Gap of an XYZ ferromagnet at its factorizing field on the cubic lattice with a site on every edge

Spins ½ sit on the cubic lattice with a site on every edge (each corner site has 6 neighbours; each edge site has 2 neighbours). H sums a term h over the bonds: P + (1/2)Q, where P projects on |↑↑⟩ − 2|↓↓⟩ and Q on the singlet. Bound the least nonzero level Δ in the limit of large tori.

All bounds are rounded outwards (lower ones down, upper ones up). The percentage width comes from the printed bounds.

In Pauli matrices, h = 3/8 − (13/40)XX′ + (3/40)YY′ + (1/8)ZZ′ − (3/20)(Z + Z′). The two uniform products of |↑⟩ ± (√2/2)|↓⟩ have zero energy, and overlap by 1/3 per site.

Upper bounds. Call one ground state's spin 0 and the orthogonal spin 1. Then h gives 01 the energy 13/20 and 11 the energy 1/5, with amplitude 3/20 for 01 ↔ 10 and −√2/5 for 01 ↔ 11. Waves of a few flips become orthogonal to both ground states on large tori. One flip spread evenly over all sites costs 3 × 4/5 = 12/5. The normalized uniform waves of one flip on corner sites, one flip on edge sites and two on bonds have the matrix [[39/10,3√3/10,−2√3/5], [3√3/10,13/10,−2/5], [−2√3/5,−2/5,41/10]], whose lowest level gives Δ ≤ 1.175. The best one-flip Bloch wave found gives Δ ≤ 1.21. Bloch waves of all configurations within 1, 2, 3 moves of one flip (10, 46, 206 per cell, 0.06 s) give 1.175, 1.172, 1.171, and 98.6% of the best one's weight is on single flips. Allowing up to 4 moves gains nothing in the first 4 digits.

Lower bounds come from H² ≥ γH. In H², products of disjoint bonds are ≥ 0, and adjacent ones obey {h,h′} ≥ −c(h + h′), with c set by the worse parity sector of three spins:
on ↓↑↑, ↑↓↑, ↑↑↓, ↓↓↓: h + h′ = [[9,−5,0,−8], [−5,10,−5,0], [0,−5,9,−8], [−8,0,−8,32]]/20, {h,h′} = [[40,−45,89,−168], [−45,50,−45,80], [89,−45,40,−168], [−168,80,−168,512]]/400, c = 49/180
Also (1/2)h ≤ h² ≤ h. So each bond is left with γ = 1/2 − 6 × 49/180 ≈ −1.1, which proves nothing.

Knabe's argument squares the star of bonds at each site, which counts each adjacent pair once and each h² twice. The star of 6 at corner sites has gap ≥ 0.583 and the star of 2 at edge sites has gap 9/20. Then each bond is left with γ = 0.583 + 0.45 − 1, and Δ ≥ 0.033.
The octagons of bonds have gap ≥ 0.625. Square each instead, with weight 1/4 so that no product is overcounted, correct the count of h², and pay c for the adjacent pairs left over. Then each bond is left with γ = 1 × 5/8 − 4 × 49/180 ≈ −0.46, which proves nothing.

A semidefinite program instead splits H² − γH, sharing out its nearby products and each P and Q among clusters so that every cluster's operator is ≥ 0:
clusters added | shapes so far | unknown weights | Δ ≥ | seconds
three connected sites | 2 | 4 | fails (≈ −0.91) | 0.01
a site with its neighbours and all their mutual bonds | 3 | 7 | 0.323 | 0.1
loops of 8 sites | 4 | 15 | 0.885 | 0.7
all connected sets of 4 | 6 | 27 | 0.885 | 0.7
all connected sets of 5 | 12 | 72 | 1.098 | 0.8
Without the products of disjoint bonds, the last row would give 0.336.

So 1.098 ≤ Δ ≤ 1.171, a width of 6.2% of the upper bound.